N-representability conditions along a potential curve: starting from two B–N π bonds and one B–N σ bond of the molecule N=BN

We compare three geometries.
A. The molecule BH₃N₂ (SMILES N=BN, with its heavy atoms numbered from the left). Its heavy atoms lie in the xy plane. Bond lengths in Å: N1–B 1.25; B–N3 1.38.
B. The molecule BH₃N₂, with its B–N3 bond stretched from 1.38 to 1.85 Å. Its heavy atoms lie in the xy plane. Bond lengths in Å: N1–B 1.25.
C. The molecule BH₃N₂, with its B–N3 bond stretched from 1.38 to 2.60 Å. Its heavy atoms lie in the xy plane. Bond lengths in Å: N1–B 1.25.

We keep 6 electrons in 6 atom-centred combinations of RHF/6-31G orbitals, and freeze the other 16. They are 1 = p(N1), 2 = p(B), 3 = pz(N1), 4 = pz(B), 5 = sp(B→N3), 6 = sp(N3→B).

H = Σ h_pq E_pq + ½ Σ (pq|rs)(E_pq E_rs − δ_qr E_ps), where E_pq = a_p†a_q + b_p†b_q, and a and b annihilate up and down electrons. Our bounds are for this finite model, defined by these rounded integrals, with h_pq = h_qp, (pq|rs) = (qp|rs) = (rs|pq) and all others zero. Repulsion integrals under 3 were replaced by their mean field. All energies are in millihartree. H leaves out the nuclear repulsion and the frozen electrons' energy, which change with the geometry, so only the gaps can be compared between geometries. Each integral is given at A/B/C.
h11 = −2478/−2455/−2422, h22 = −1990/−1948/−1864, h33 = −2469/−2447/−2413, h44 = −2033/−1963/−1865, h55 = −2082/−2069/−1919, h66 = −2285/−1908/−1482, h12 = −133/−130/−131, h15 = 11/10/7, h16 = −9/−8/−6, h25 = −11/−7/−7, h26 = 10/6/1, h34 = −126/−128/−132, h56 = −583/−268/−54
(11|11) = 712/723/731, (11|22) = 329/330/332, (11|33) = 638/645/650, (11|44) = 326/324/323, (11|55) = 289/276/267, (11|66) = 223/187/147, (22|22) = 488/497/504, (22|33) = 325/326/327, (22|44) = 442/445/448, (22|55) = 493/476/451, (22|66) = 405/310/218, (33|33) = 719/724/726, (33|44) = 339/336/334, (33|55) = 290/277/268, (33|66) = 220/185/147, (44|44) = 502/503/502, (44|55) = 501/483/455, (44|66) = 380/302/218, (55|55) = 647/621/557, (55|66) = 532/424/293, (66|66) = 1001/863/713
(12|12) = 7/6/6, (13|13) = 39/39/39, (24|24) = 26/27/28, (25|25) = 60/62/61, (26|26) = 7/0/0, (34|34) = 7/6/6, (45|45) = 69/66/64, (56|56) = 16/11/7
(11|12) = −8/−11/−13, (11|25) = −8/−8/−6, (11|26) = 4/3/3, (11|34) = −15/−14/−13, (11|56) = 0/−4/−8, (22|15) = −4/−3/−3, (22|25) = 13/14/15, (22|34) = −4/0/0, (22|56) = 7/−3/−12, (33|12) = −7/−10/−12, (33|15) = −3/−3/0, (33|25) = −6/−6/−4, (33|26) = 4/4/3, (33|34) = −16/−15/−14, (33|56) = 0/−3/−8, (44|25) = 0/0/3, (44|56) = 10/0/−12, (55|12) = −11/−10/−10, (55|25) = 0/−3/−4, (55|34) = −12/−11/−10, (55|56) = 30/9/−9, (66|12) = −28/−15/−6, (66|25) = 0/0/−3, (66|26) = −9/−5/0, (66|34) = −16/−10/−5, (66|56) = −9/−18/−19
(12|34) = 4/4/4, (13|24) = 4/4/4, (14|45) = 4/3/3, (15|25) = −6/−7/−8, (16|26) = −3/0/0, (24|45) = 6/7/7, (25|26) = −4/0/0, (35|45) = −8/−8/−8

We want one set of conditions that bounds the energy E of the lowest singlet well at all three geometries. Which are needed where? The variational 2-RDM (two-electron reduced density matrix) lower bound, or bootstrap, is a semidefinite program. Its unknowns are the one- and two-body moments (expectation values), and it minimizes ⟨H⟩ under conditions that the true state meets. The moments that it finds, the minimizer, need not be those of any state. They can be taken real, and averaged over spin rotations and the changes of orbitals' signs that leave H unchanged. We start with the sum rules ⟨N⟩ = 6, ⟨E_pq N⟩ = 6⟨E_pq⟩ and ⟨S²⟩ = 0, and with ⟨O†O⟩ ≥ 0 for every O that removes two electrons (the P condition), adds two (Q) or moves one (G). At each step we try further conditions, going on to larger ones, up to a limit, if none gains much. We shortlist them by their results, and from that list keep the cheapest that lowers the largest gap at least three quarters as much as the best.

For orbital 1, say, n1 = E11, m1 = 2 − n1, q1 = n1 − 1, S1 is its spin, and s1 projects on single occupation. Numbers are computed in floating point unless they are called proved. Proved bounds are rounded outwards. Unproved energies and gains can be off by 1 in their last digit, as we round them so that they add up. Working uses the printed numbers, an expectation value given without working uses the unrounded moments, and a 0 may be a small number rounded.

The upper bounds come from trial states. Their main configurations are given as the number of electrons in each orbital, with their weights rounded down.
At A, the lowest singlet eigenvector is at −9468.661, with 201111 17.3%, 201102 12.2%, 112011 11.9%, 202011 9.9%, 111111 8.8%, 112002 8.3%.
At B, the lowest singlet eigenvector is at −8675.911, with 201111 18.4%, 112011 15.7%, 111111 11.8%, 202011 9.6%, 201102 8.6%, 112002 7.3%.
At C, the lowest singlet eigenvector is at −7928.194, with 201111 23.5%, 112011 21.6%, 111111 17.0%, 202011 11.4%, 201102 3.6%, 112002 3.3%.

Step 1. P, Q and G leave gaps of 2.918, 4.864 and 7.902.

We look at A. We show a few of the moments, rounded, in units of 10⁻⁴. We mostly pick ones that differ a lot from the trial state's, or that a test below depends on.
moment | meaning | trial state | minimizer
S2·S5 | spin correlation of p(B) and sp(B→N3) | 55 | 97
S3·S5 | spin correlation of pz(N1) and sp(B→N3) | −95 | −168
S3·S6 | spin correlation of pz(N1) and sp(N3→B) | 90 | 162
S4·S5 | spin correlation of pz(B) and sp(B→N3) | 90 | 168
S5·S6 | spin correlation of sp(B→N3) and sp(N3→B) | −3912 | −3943
E52² | a pair from p(B) to sp(B→N3) | −46 | −96
E54² | a pair from pz(B) to sp(B→N3) | −41 | −93
Against the trial state, the minimizer changes the terms of H that move no electrons by −3.89. Among the others, it saves most on moving a pair from pz(B) to sp(B→N3) (−0.36), then a pair from p(B) to sp(B→N3) (−0.30), then an electron from p(B) to sp(B→N3) (−0.11).

To find the numbered tests, we scan thousands of simple inequalities at the minimizer, and pick a few that it breaks, favouring short ones with a large estimated gain.

(1) An odd number of electrons in p(B), sp(B→N3) and sp(N3→B) leaves a net spin. With Y = q2 + q5 + q6 and T = S2 − S5 − S6, Y + 2Tz is odd, so its square is at least 1, and averaging over rotations gives 3Y² + 4T² ≥ 3.
⟨Y²⟩ = ⟨3 − s2 − s5 − s6 + 2 q2q5 + 2 q2q6 + 2 q5q6⟩ = 30000 − 4139 − 5259 − 5260 + 2(1393) + 2(−1407) + 2(−4737) = 5840
⟨T²⟩ = ⟨¾ s2 + ¾ s5 + ¾ s6 − 2 S2·S5 − 2 S2·S6 + 2 S5·S6⟩ = ¾(4139) + ¾(5259) + ¾(5260) − 2(97) − 2(−93) + 2(−3943) = 3099.5
⟨3Y² + 4T² − 3⟩ = 3(5840) + 4(3099.5) − 30000 = −82, which is impossible. The trial state gives 82.

We look at B.
moment | meaning | trial state | minimizer
q3q5 | excess electrons in pz(N1) times excess electrons in sp(B→N3) | −664 | −547
S3·S5 | spin correlation of pz(N1) and sp(B→N3) | −189 | −304
S4·S5 | spin correlation of pz(B) and sp(B→N3) | 175 | 299
E52² | a pair from p(B) to sp(B→N3) | −53 | −134
E54² | a pair from pz(B) to sp(B→N3) | −52 | −166
Against the trial state, the minimizer changes the terms of H that move no electrons by −7.11. Among the others, it saves most on moving a pair from pz(B) to sp(B→N3) (−0.75), then a pair from p(B) to sp(B→N3) (−0.50).

(2) An odd number of electrons in pz(N1), sp(B→N3) and sp(N3→B) leaves a net spin. With Y = q3 − q5 − q6 and T = S3 + S5 + S6, Y + 2Tz is odd, so 3Y² + 4T² ≥ 3.
⟨Y²⟩ = ⟨3 − s3 − s5 − s6 − 2 q3q5 − 2 q3q6 + 2 q5q6⟩ = 30000 − 5171 − 6100 − 6116 − 2(−547) − 2(560) + 2(−3885) = 4817
⟨T²⟩ = ⟨¾ s3 + ¾ s5 + ¾ s6 + 2 S3·S5 + 2 S3·S6 + 2 S5·S6⟩ = ¾(5171) + ¾(6100) + ¾(6116) + 2(−304) + 2(284) + 2(−4569) ≈ 3862
⟨3Y² + 4T² − 3⟩ = 3(4817) + 4(3862) − 30000 = −101, which is impossible. The trial state gives 154. Mixing in 101/255 ≈ 40% of the trial state would repair it, so alone it can close at most that much of the gap.

We look at C.
moment | meaning | trial state | minimizer
S3·S4 | spin correlation of pz(N1) and pz(B) | −3784 | −3887
S3·S6 | spin correlation of pz(N1) and sp(N3→B) | 400 | 568
S4·S5 | spin correlation of pz(B) and sp(B→N3) | 399 | 595
E52² | a pair from p(B) to sp(B→N3) | −38 | −179
E54² | a pair from pz(B) to sp(B→N3) | −41 | −176
Against the trial state, the minimizer changes the terms of H that move no electrons by −11.62. Among the others, it saves most on moving a pair from pz(B) to sp(B→N3) (−0.86), then a pair from p(B) to sp(B→N3) (−0.85).

(3) W = 5 S3·S4 − 3 S4·S5 vanishes unless pz(B) has an unpaired electron. If only orbital 3 has one too, W ≥ −15/4, and if only 5 has, W ≥ −¾. If both have, W is ½ in the quartet and −4 or 3 in the doublets. So W ≥ −4 s4.
⟨4 s4 + 5 S3·S4 − 3 S4·S5⟩ = 4(5235) + 5(−3887) − 3(595) = −280, which is impossible. The trial state gives 457. So alone it can close at most 280/737 ≈ 38% of the gap.

Erdahl's T2 condition is ⟨O†O + OO†⟩ ≥ 0 for any sum O of products of a creator followed by two annihilators. The three-body terms cancel.
(4) This tests the amplitude for moving two electrons from pz(N1) and sp(B→N3) to pz(B) and sp(N3→B) with the T2 operators u = E54a3, v = E53a4 and w = E63a3, writing (u,v) for ⟨u†v + vu†⟩.
(u,u) = ⟨½ + ½ q3q4 − ½ q3q5 − ½ q4q5 − 2 S4·S5⟩ = 5000 + ½(−4741) − ½(−107) − ½(108) − 2(595) = 1439
(v,v) = ⟨½ + ½ q3q4 − ½ q3q5 − ½ q4q5 − 2 S3·S5⟩ = 5000 + ½(−4741) − ½(−107) − ½(108) − 2(−614) = 3857
(w,w) = ⟨½ − ½ s3 − ½ q3q6⟩ = 5000 − ½(5274) − ½(132) = 2297
(u,v) = ⟨−¼ − ¼ q3q4 + ¼ q3q5 + ¼ q4q5 − S3·S4 + S3·S5 + S4·S5⟩ = −2500 − ¼(−4741) + ¼(−107) + ¼(108) − (−3887) + (−614) + 595 = 2553.5
(u,w) = ⟨½ E63E45⟩ = ½(−3140) = −1570
(v,w) = ⟨−½ E43E65 − ½ E63E45⟩ = −½(7170) − ½(−3140) = −2015
For O = 4u − 2v + w, (O,O) = 16(1439) + 4(3857) + 2297 − 16(2553.5) + 8(−1570) − 4(−2015) = −4607, which is impossible. The trial state gives 847.

T1 is like T2, but for products of three annihilators. T2′ extends T2 by letting each of its two squares add its own single annihilators, on any of the same orbitals, to O. Three sets in braces give the orbitals for each of O's three factors. Doublet or quartet limits O to that spin. We can ask that a few orbitals have a positive reduced density matrix, with only the electron numbers and spins that the other orbitals can complete. Its higher moments are new unknowns, shared with any other condition on those orbitals.
A condition's cost is its number of Lagrange multipliers: one for an equation or inequality, and r(r + 1)/2 for each spin block with r rows, which makes 2034 for P, Q and G. Its gain is the rise in the bound when we add it and solve again.
To search for good orbitals for a type of condition, we estimate the gains of many choices at one geometry, solve with up to three of the most promising, and list the best at that geometry. Other candidates may just take the orbitals of a numbered test. In all we solve with 23 conditions, and list 13.
condition | cost | gain at A | gain at B | gain at C | largest gap
(2) alone | 1 | 0.022 | 0.018 | 0.001 | 7.901
(3) alone | 1 | 0.000 | 0.000 | 0.079 | 7.823
(4) with any coefficients | 6 | 0.012 | 0.139 | 0.573 | 7.329
T2 on {5,6}†{3}{3,4} | 24 | 0.040 | 0.255 | 0.847 | 7.055
doublet T1 on {5}{1,3}{2,4} | 36 | 0.156 | 0.476 | 2.359 | 5.543
T2′ on {4}†{5}{6} | 37 | 0.036 | 0.043 | 0.054 | 7.848
T2 on {5,6}†{3,4}{3,4} | 39 | 0.137 | 0.344 | 0.925 | 6.977
density matrix of {2,5,6} | 105 | 0.302 | 0.644 | 1.278 | 6.624
density matrix of {3,5,6} | 105 | 0.446 | 0.684 | 0.804 | 7.098
density matrix of {4,5,6} | 105 | 0.447 | 0.787 | 1.258 | 6.644
T2′ on {3,4}†{6}{5,6} | 108 | 0.226 | 0.445 | 0.867 | 7.035
(3) for every choice of orbitals | 120 | 0.000 | 0.000 | 0.119 | 7.783
T2 on {1,2,3,4}†{5,6}{5,6} | 146 | 0.572 | 1.089 | 1.731 | 6.171
We keep doublet T1 on {5}{1,3}{2,4}, and the gaps become 2.762, 4.388 and 5.543.

Step 2. The largest gap is at C.
moment | meaning | trial state | minimizer
q5 | excess electrons in sp(B→N3) | −702 | −605
S3·S5 | spin correlation of pz(N1) and sp(B→N3) | −458 | −573
S3·S6 | spin correlation of pz(N1) and sp(N3→B) | 400 | 498
E54² | a pair from pz(B) to sp(B→N3) | −41 | −204
E63E45 | electrons from pz(N1) to sp(N3→B) and from sp(B→N3) to pz(B) | −3121 | −3262

(5) This tests the amplitude for moving two electrons from pz(N1) and sp(B→N3) to pz(B) and sp(N3→B) with the T2 operators u = E45a5, v = E36a5 and w = E35a5.
(u,u) = ⟨½ − ½ s5 − ½ q4q5⟩ = 951
(v,v) = ⟨½ − ½ q3q5 − ½ q3q6 + ½ q5q6 − 2 S3·S6⟩ = 3004
(w,w) = ⟨½ − ½ s5 − ½ q3q5⟩ = 1030
(u,v) = ⟨½ E63E45⟩ = −1631
(u,w) = ⟨−½ E43q5⟩ = 214
(v,w) = ⟨½ E65 − ½ E65m5 + ½ E35E63⟩ = −1019
For O = 9u + 6v + 4w, (O,O) = 81(951) + 36(3004) + 16(1030) + 108(−1631) + 72(214) + 48(−1019) = −7997, which is impossible. The trial state gives 7231.

(6) X = q5 + q6, the electrons in sp(B→N3) and sp(N3→B) less 2, takes integer values, so X² ≥ X.
⟨X⟩ = ⟨q5 + q6⟩ = −605 + 676 = 71
⟨X²⟩ = ⟨2 − s5 − s6 + 2 q5q6⟩ = 20000 − 8020 − 8043 + 2(−1950) = 37
⟨½X(X − 1)⟩ = ½(37) − ½(71) = −17, which is impossible. The trial state gives 15.9. So alone it can close at most 17/32.9 ≈ 52% of the gap.

Braces limit O to some orbitals.
We solve with 19 conditions, and list 9.
condition | cost | gain at A | gain at B | gain at C | largest gap
(6) alone | 1 | 0.000 | 0.000 | 0.027 | 5.516
(5) with any coefficients | 6 | 0.000 | 0.000 | 0.024 | 5.519
(6) for every choice of orbitals | 15 | 0.000 | 0.000 | 0.027 | 5.516
T1 on {2,5,6} | 37 | 0.129 | 0.324 | 0.553 | 4.990
T1 on {1,5,6} | 37 | 0.001 | 0.061 | 0.345 | 5.198
T2 on {3,4}†{5,6}{5,6} | 39 | 0.195 | 0.486 | 0.424 | 5.119
density matrix of {2,5,6} | 105 | 0.279 | 0.655 | 0.727 | 4.816
T1 on {5}{2,4,5}{2,3,5,6} | 135 | 0.509 | 0.620 | 0.240 | 5.303
T1 on {5,6}{1,2,6}{2,5,6} | 146 | 0.498 | 1.125 | 1.360 | 4.183
We keep T1 on {5,6}{1,2,6}{2,5,6}, and the gaps become 2.264, 3.263 and 4.183.

Step 3. The largest gap is at C.
moment | meaning | trial state | minimizer
S3·S5 | spin correlation of pz(N1) and sp(B→N3) | −458 | −568
S3·S6 | spin correlation of pz(N1) and sp(N3→B) | 400 | 491
S4·S5 | spin correlation of pz(B) and sp(B→N3) | 399 | 493
E52 | an electron from p(B) to sp(B→N3) | 317 | 346
E54² | a pair from pz(B) to sp(B→N3) | −41 | −197

We solve with 34 conditions, and list 11. From a long list like this one we also drop some at random, but never the best of all at that geometry.
condition | cost | gain at A | gain at B | gain at C | largest gap
T1 on {4,5,6} | 37 | 0.250 | 0.190 | 0.054 | 4.129
T2 on {3,4}†{5,6}{5,6} | 39 | 0.175 | 0.207 | 0.100 | 4.083
T2′ on {1,2} | 81 | 0.000 | 0.000 | 0.000 | 4.183
T2′ on {3,4}†{5}{3,4} | 115 | 0.002 | 0.025 | 0.127 | 4.056
doublet T1 on {4,5}{3,5,6}{4,5,6} | 136 | 0.517 | 0.619 | 0.706 | 3.477
T1 on {4,5}{3,5,6}{4,5,6} | 146 | 0.522 | 0.619 | 0.706 | 3.477
T1 on {3,4,5,6} | 220 | 0.617 | 0.755 | 0.764 | 3.419
T2′ on {4,5,6}†{3}{3,4,5} | 297 | 0.024 | 0.107 | 0.163 | 4.020
T1 on {2,3,4,5,6} | 875 | 0.851 | 1.046 | 1.020 | 3.163
quartet T2 on {1,2,3,4,5,6}†{1,4,5,6}{3,4,5,6} | 1830 | 0.899 | 1.014 | 0.746 | 3.437
all of T1 | 2695 | 1.330 | 1.713 | 1.839 | 2.344
We keep all of T1, and the gaps become 0.934, 1.550 and 2.344.

Step 4. The largest gap is at C.
moment | meaning | trial state | minimizer
S1·S4 | spin correlation of p(N1) and pz(B) | −167 | −201
S3·S5 | spin correlation of pz(N1) and sp(B→N3) | −458 | −504
S4·S6 | spin correlation of pz(B) and sp(N3→B) | −459 | −503
E54² | a pair from pz(B) to sp(B→N3) | −41 | −60
E21E43 | electrons from p(N1) to p(B) and from pz(N1) to pz(B) | 5599 | 5380

We solve with 8 conditions, and list 5.
condition | cost | gain at A | gain at B | gain at C | largest gap
density matrix of {1,3,4,5} | 860 | 0.325 | 0.576 | 0.693 | 1.651
T1 on {1,2,3,4,5} | 875 | 0.000 | 0.000 | 0.000 | 2.344
density matrices of {1,3,4,5} and {1,3,4,6} | 1720 | 0.331 | 0.588 | 0.705 | 1.639
quartet T2 on {1,2,3,4,6}†{1,3,4,5,6}{2,3,4,5,6} | 2850 | 0.073 | 0.126 | 0.038 | 2.306
T2 on {1,2,3,4,5,6}†{2,3,4,5,6}{2,3,4,5,6} | 13155 | 0.241 | 0.249 | 0.232 | 2.112
We keep the density matrix of {1,3,4,5}, and the gaps become 0.609, 0.974 and 1.651.

Step 5. The largest gap is at C.
moment | meaning | trial state | minimizer
S1·S5 | spin correlation of p(N1) and sp(B→N3) | −406 | −440
S2·S5 | spin correlation of p(B) and sp(B→N3) | 356 | 387
S2·S6 | spin correlation of p(B) and sp(N3→B) | −410 | −441
E52² | a pair from p(B) to sp(B→N3) | −38 | −55
E54² | a pair from pz(B) to sp(B→N3) | −41 | −59

We solve with 4 conditions, and list 3.
condition | cost | gain at A | gain at B | gain at C | largest gap
density matrix of {1,2,3,5} | 860 | 0.423 | 0.780 | 0.987 | 0.664
T2 on {1,2,3,4,5,6}†{1,2,4,6}{1,2,4,5,6} | 12270 | 0.230 | 0.269 | 0.424 | 1.227
T2 on {1,2,3,4,5,6}†{1,2,4,5,6}{1,2,4,5,6} | 13155 | 0.250 | 0.288 | 0.440 | 1.211
We keep the density matrix of {1,2,3,5}, and the gaps become 0.186, 0.194 and 0.664.

The non-parallelity error, the largest gap less the smallest, has gone from 4.984 to 0.478. For comparison, P, Q and G would leave 0.934, 1.550 and 2.344 with all of T1 at a cost of 2695, or 0.081, 0.284 and 0.686 with all of T2′ at a cost of 30201.

For the conditions that we kept, the Lagrange multipliers write H as a constant plus terms with nonnegative expectation values (a sum-of-squares certificate, too long to print). Rounding them and the trial states, checking in exact arithmetic and rounding the result outwards proves −9468.847 ≤ E(A) ≤ −9468.661, −8676.106 ≤ E(B) ≤ −8675.910 and −7928.858 ≤ E(C) ≤ −7928.193.
Evaluating the certificate in the trial state shows where the remaining gap at C is, rounded so as to add up: 0.014 in P, 0.061 in Q, 0.483 in G, 0.061 in all of T1, 0.025 in the density matrix of {1,3,4,5} and 0.020 in the density matrix of {1,2,3,5}. The other conditions have under 0.001 each.